Lattice gas on the stretched triangular lattice, with V₁, V₂, V₃ and W

The infinite stretched triangular lattice consists of the integer points (x, y) with x + y even, with metric R² = x² + 5y². Each site has an occupation n = 0 or 1, and H = Σ V nᵢnⱼ + Σ W nᵢnⱼnₖ, counting each pair once, with couplings labelled by symmetry class. W acts on every image of the triangle (−2,0), (0,0), (1,1) (4 per site).

class | R² | example | pairs per site
1 | 4 | (0,0) to (2,0) | 1
2 | 6 | (0,0) to (1,1) | 2
3 | 14 | (0,0) to (3,1) | 2

Bound the least energy per site E₀ at each density θ from 0 to 1, for (V₁, V₂, V₃, W) = (4, 1, 1, 1), (20, 9, 11, 5), (12, 11, 1, 2), (10, 7, −2, 2) and (5, 4, 1, 1).

With spatial averages θ = ⟨n⟩, P = ⟨nᵢnⱼ⟩ and T = ⟨nᵢnⱼnₖ⟩, the energy per site is E = V₁P₁ + 2V₂P₂ + 2V₃P₃ + 4WT. An inequality that holds in every state of a small cluster can be averaged over all the cluster's symmetry images. That makes it a linear constraint on these moments in any configuration, periodic or not. Below, a, b, c, … are the values on a cluster's sites, in order, and brackets give the classes of their pairs. Coexisting domains of two structures attain the chord between their points (θ, E). Kanamori's method proves a chord to be E₀ by writing E minus the chord as a sum of nonnegative terms.

For (4, 1, 1, 1), E = 4P₁ + 2P₂ + 2P₃ + 4T. A search of periodic cells suggests these structures, with moments (θ, P₁, P₂, P₃, T):
I: the empty lattice; (0, 0, 0, 0, 0); E = 0
II: particles only at (0,0), with periods (4,0), (2,2) (4-site cell); (1/4, 0, 0, 0, 0); E = 0
III: particles only where x ≡ 0, 1 mod 5 (5-site cell); (2/5, 0, 1/5, 0, 0); E = 2/5
IV: particles only where x − y ≡ 0 mod 4 (2-site cell); (1/2, 0, 1/4, 1/4, 0); E = 1
V: vacancies only where x ≡ 0, 1 mod 5 (5-site cell); (3/5, 1/5, 2/5, 1/5, 0); E = 2
VI: vacancies only at (0,0), with periods (4,0), (2,2) (4-site cell); (3/4, 1/2, 1/2, 1/2, 1/4); E = 5
VII: the full lattice; (1, 1, 1, 1, 1); E = 12

Chord I–II is exact, as E = 4P₁ + 2P₂ + 2P₃ + 4T ≥ 0.
On the parallelogram a (0,0), b (2,0), c (−1,1), d (1,1) [ab, cd in class 1; ac, ad, bd in 2; bc in 3], the integer N = a+b+c+d has ⟨N⟩ = 4θ and ⟨N²⟩ = 4θ + 4P₁ + 6P₂ + 2P₃, so (N−1)(N−2) ≥ 0 gives L₁ = 1 − 4θ + 2P₁ + 3P₂ + P₃ ≥ 0.
Chord II–III is exact, as E − ((8/3)θ − 2/3) = (2/3)L₁ + (8/3)P₁ + (4/3)P₃ + 4T ≥ 0.
On the triangle a (−2,0), b (0,0), c (1,1) [ab in 1; bc in 2; ac in 3], (a+b+c−1)(a+b+c−2) ≥ 0 gives L₂ = 1 − 3θ + P₁ + P₂ + P₃ ≥ 0.
Chord III–IV is exact, as E − (6θ − 2) = 2L₂ + 2P₁ + 4T ≥ 0.
On (0,0), (2,0) [in class 1], L₃ = ⟨(1−a)(1−b)⟩ = 1 − 2θ + P₁ ≥ 0.
Chord IV–V is exact, as E − (10θ − 4) = 2L₂ + 2L₃ + 4T ≥ 0.
On (−2,0), (0,0), (1,1) [ab in 1; bc in 2; abc in T], L₄ = ⟨b(1−a)(1−c)⟩ = θ − P₁ − P₂ + T ≥ 0.
On the sites of L₁, N = a+b+c+d has ⟨N⟩ = 4θ and ⟨N²⟩ = 4θ + 4P₁ + 6P₂ + 2P₃, so (N−2)(N−3) ≥ 0 gives L₅ = 3 − 8θ + 2P₁ + 3P₂ + P₃ ≥ 0.
Chord V–VI is exact, as E − (20θ − 10) = 4L₃ + 4L₄ + 2L₅ ≥ 0.
On (0,0), (3,1) [in class 3], L₆ = ⟨(1−a)(1−b)⟩ = 1 − 2θ + P₃ ≥ 0.
On (0,0), (1,1) [in class 2], L₇ = ⟨(1−a)(1−b)⟩ = 1 − 2θ + P₂ ≥ 0.
Chord VI–VII is exact, as E − (28θ − 16) = 8L₃ + 4L₄ + 2L₆ + 6L₇ ≥ 0.

So at chemical potential μ the ground state has θ = 1/4 for 0 < μ < 8/3, θ = 2/5 for 8/3 < μ < 6, θ = 1/2 for 6 < μ < 10, θ = 3/5 for 10 < μ < 20 and θ = 3/4 for 20 < μ < 28. A linear program at fixed θ also bounds E₀, starting from the range that the one-site moment leaves each term alone (Fréchet's inequalities). The table gives its bound at the θ of II, III, IV, V and VI as larger clusters are admitted, and the worst gap there, relative to the 218/125 by which V beats a random arrangement with the same θ, which has E = 468/125.

θ | 1/4 | 2/5 | 1/2 | 3/5 | 3/4 | gap
each term alone (Fréchet) | 0 | 0 | 0 | 8/5 | 5 | 57%
plus L on ≤ 3 sites | 0 | 2/5 | 1 | 2 | 5 | 0
plus L on ≤ 4 sites | 0 | 2/5 | 1 | 2 | 5 | 0

For (20, 9, 11, 5), E = 20P₁ + 18P₂ + 22P₃ + 20T. The candidates are:
I: θ = 0, E = 0
II: θ = 1/4, E = 0
III: θ = 2/5, E = 18/5
VIII: particles only where x ≡ 0, 1, 2 mod 6 (6-site cell); (1/2, 1/6, 1/3, 0, 0); E = 28/3
V: θ = 3/5, E = 78/5
VI: θ = 3/4, E = 35
VII: θ = 1, E = 80

Chord I–II is exact, as E = 20P₁ + 18P₂ + 22P₃ + 20T ≥ 0.
Chord II–III is exact, as E − (24θ − 6) = 6L₁ + 8P₁ + 16P₃ + 20T ≥ 0.
On (0,0), (2,0), (1,1) [ab in 1; ac, bc in 2], (a+b−c)(a+b−c−1) ≥ 0 gives L₈ = θ + P₁ − 2P₂ ≥ 0.
Chord III–VIII is exact, as E − ((172/3)θ − 58/3) = (58/3)L₂ + (2/3)L₈ + (8/3)P₃ + 20T ≥ 0.
Chord VIII–V is exact, as E − ((188/3)θ − 22) = (58/3)L₂ + (8/3)L₆ + (2/3)L₈ + 20T ≥ 0.
Chord V–VI is exact, as E − ((388/3)θ − 62) = (44/3)L₃ + 20L₄ + (38/3)L₅ + (28/3)L₆ ≥ 0.
Chord VI–VII is exact, as E − (180θ − 100) = 40L₃ + 20L₄ + 22L₆ + 38L₇ ≥ 0.
So θ = 1/4 for 0 < μ < 24, θ = 2/5 for 24 < μ < 172/3, θ = 1/2 for 172/3 < μ < 188/3, θ = 3/5 for 188/3 < μ < 388/3 and θ = 3/4 for 388/3 < μ < 180.

For (12, 11, 1, 2), E = 12P₁ + 22P₂ + 2P₃ + 8T. The candidates are:
I: θ = 0, E = 0
II: θ = 1/4, E = 0
IX: particles only where x ≡ 0 mod 3 (3-site cell); (1/3, 0, 0, 1/3, 0); E = 2/3
IV: θ = 1/2, E = 6
VI: θ = 3/4, E = 20
VII: θ = 1, E = 44

Chord I–II is exact, as E = 12P₁ + 22P₂ + 2P₃ + 8T ≥ 0.
Chord II–IX is exact, as E − (8θ − 2) = 2L₁ + 8P₁ + 16P₂ + 8T ≥ 0.
On the parallelogram a (0,0), b (2,0), c (−1,1), d (1,1) [ad in 2; bc in 3; abc, bcd in T], L₉ = ⟨abcd + (1−a)(1−c)(1−d) + c(1−a)(1−b)(1−d)⟩ = 1 − 2θ + P₂ − P₃ + 2T ≥ 0.
Chord IX–IV is exact, as E − (32θ − 10) = 6L₁ + 4L₉ ≥ 0.
Chord IV–VI is exact, as E − (56θ − 22) = 6L₅ + 4L₉ ≥ 0.
Chord VI–VII is exact, as E − (96θ − 52) = 20L₃ + 8L₄ + 2L₆ + 30L₇ ≥ 0.
So θ = 1/4 for 0 < μ < 8, θ = 1/3 for 8 < μ < 32, θ = 1/2 for 32 < μ < 56 and θ = 3/4 for 56 < μ < 96. At θ = 1/2 the linear program's bound, with Fréchet's inequalities always kept, drops from 6 to 4 without L₉. No other single L matters there.

For (10, 7, −2, 2), E = 10P₁ + 14P₂ − 4P₃ + 8T. The candidates are:
I: θ = 0, E = 0
IX: θ = 1/3, E = −4/3
IV: θ = 1/2, E = 5/2
X: vacancies only where x ≡ 0 mod 3 (3-site cell); (2/3, 1/3, 1/3, 2/3, 1/3); E = 8
VI: θ = 3/4, E = 12
VII: θ = 1, E = 28

On (−2,0), (0,0), (1,1) [bc in 2; ac in 3; abc in T], L₁₀ = ⟨c(1−a)(1−b)⟩ = θ − P₂ − P₃ + T ≥ 0.
Chord I–IX is exact, as E + 4θ = 4L₁₀ + 10P₁ + 18P₂ + 4T ≥ 0.
On the sites of L₈, (a+b+c−1)(a+b+c−2) ≥ 0 gives L₁₁ = 1 − 3θ + P₁ + 2P₂ ≥ 0.
Chord IX–IV is exact, as E − (23θ − 9) = 4L₉ + 5L₁₁ + 5P₁ ≥ 0.
Chord IV–X is exact, as E − (33θ − 14) = 5L₃ + 4L₉ + 5L₁₁ ≥ 0.
Chord X–VI is exact, as E − (48θ − 24) = 10L₃ + 10L₇ + 4L₉ ≥ 0.
Chord VI–VII is exact, as E − (64θ − 36) = 14L₃ + 4L₄ + 22L₇ + 4L₁₀ ≥ 0.
So θ = 1/3 for −4 < μ < 23, θ = 1/2 for 23 < μ < 33, θ = 2/3 for 33 < μ < 48 and θ = 3/4 for 48 < μ < 64.

For (5, 4, 1, 1), E = 5P₁ + 8P₂ + 2P₃ + 4T. The candidates are:
I: θ = 0, E = 0
II: θ = 1/4, E = 0
IX: θ = 1/3, E = 2/3
IV: θ = 1/2, E = 5/2
V: θ = 3/5, E = 23/5
VI: θ = 3/4, E = 17/2
VII: θ = 1, E = 19

Chord I–II is exact, as E = 5P₁ + 8P₂ + 2P₃ + 4T ≥ 0.
Chord II–IX is exact, as E − (8θ − 2) = 2L₁ + P₁ + 2P₂ + 4T ≥ 0.
Chord IX–IV is exact, as E − (11θ − 3) = (5/2)L₁ + (1/2)L₉ + 3T ≥ 0.
Chord IV–V is exact, as E − (21θ − 8) = (5/2)L₅ + (1/2)L₉ + 3T ≥ 0.
Chord V–VI is exact, as E − (26θ − 11) = L₃ + 2L₅ + 2L₆ + 2L₉ ≥ 0.
Chord VI–VII is exact, as E − (42θ − 23) = 9L₃ + 4L₄ + 2L₆ + 12L₇ ≥ 0.
So θ = 1/4 for 0 < μ < 8, θ = 1/3 for 8 < μ < 11, θ = 1/2 for 11 < μ < 21, θ = 3/5 for 21 < μ < 26 and θ = 3/4 for 26 < μ < 42.

The searches whose results were kept took 0.6 s.